The ground state's angular momentum in a quantum disc in a uniform field

The Hamiltonian H = (−i∇ − A)² − 16r² acts on the continuum disc r < 1, with ψ = 0 at r = 1. The field is B = 8, so A_φ = 4r. Which angular factor e^(imφ) has the lowest level E, and what is E?

Bounds are rounded outwards (lower ones down, upper ones up). Gaps come from the printed numbers.

The enclosed flux is Φ = 4r² quanta, and sector m has the potential (m − Φ)²/r² − 16r². Since 0 ≤ Φ ≤ 4, any m < 0 or m > 4 has a higher potential everywhere than the nearer of those two, and can't be lowest. Put x = r² and write the radial function as r^|m| f(x). For f > 0 obeying the boundary conditions, a sector's lowest level lies within the range of Hf/f (Barta). When its numerator and denominator are expanded in x^j(1 − x)^(n − j), with n the larger degree, Hf/f is a weighted mean of the ratios of their coefficients. Numerical solutions suggest separating the sectors at 6.3.

m = 0: Hf = −4x f″ − 4f′.
  f = (1 − x)(7 − 4x + x²), f′ = −11 + 10x − 3x²,
  Hf/f = (44 − 36x)/(7 − 4x + x²).
The ratios are 44/7 ≈ 6.29, 52/10 ≈ 5.20, 8/4 ≈ 2.00, all below 6.3.

m = 1: Hf = −4x f″ − 8f′ − 8f.
  f = (1 − x)(25 − 21x + 7x² − x³), f′ = −46 + 56x − 24x² + 4x³,
  Hf/f = (168 − 136x + 24x² + 8x³)/(25 − 21x + 7x² − x³).
The ratios are 168/25 ≈ 6.72, 368/54 ≈ 6.81, 256/40 ≈ 6.40, 64/10 ≈ 6.40, all above 6.3.

m = 2: Hf = −4x f″ − 12f′ − 16f.
  f = (1 − x)(7 − 7x + 2x²), f′ = −14 + 18x − 6x²,
  Hf/f = (56 − 8x − 32x²)/(7 − 7x + 2x²).
The ratios are 56/7 ≈ 8.00, 104/7 ≈ 14.86, 16/2 ≈ 8.00, all above 6.3.

m = 3: Hf = −4x f″ − 16f′ − 24f.
  f = (1 − x)(5 − 6x + 2x²), f′ = −11 + 16x − 6x²,
  Hf/f = (56 − 48x²)/(5 − 6x + 2x²).
The ratios are 56/5 ≈ 11.20, 112/4 ≈ 28.00, 8/1 ≈ 8.00, all above 6.3.

m = 4: Hf = −4x f″ − 20f′ − 32f.
  f = (1 − x)(9 − 9x + 2x²), f′ = −18 + 22x − 6x²,
  Hf/f = (72 + 120x − 64x²)/(9 − 9x + 2x²).
The ratios are 72/9 ≈ 8.00, 264/9 ≈ 29.33, 128/2 ≈ 64.00, all above 6.3.

So the ground state has m = 0. Polynomials fitted to flatten Hf/f about the numerical energies, checked exactly, for it and for m = 1, which lies about 0.899 higher:
degree | E ≥ | E ≤ | m = 1 level ≥ | ≤ | E's gap/splitting | seconds
3 | 5.72 | 5.84 | 6.0 | 7.1 | 0.13 | 0.01
4 | 5.7813 | 5.7846 | 6.642 | 6.714 | 0.0037 | 0.01
6 | 5.78318572 | 5.78318619 | 6.681948 | 6.681994 | 5.2e-7 | 0.02

The candidate sectors' lowest levels are about 5.783 (m = 0), 6.682 (m = 1), 10.375 (m = 2), 16.706 (m = 3) and 25.583 (m = 4). The commutator bound H ≥ B − 16r² gives only −8.

The lowest sector as B is scaled:
factor | m | lower | upper
0.3 | 0 | 2.3252 | 2.3253
0.55 | 0 | 3.1857 | 3.1858
0.85 | 0 | 4.7898 | 4.7899
1 | 0 | 5.7831 | 5.7832
1.1 | 0 | 6.5019 | 6.5020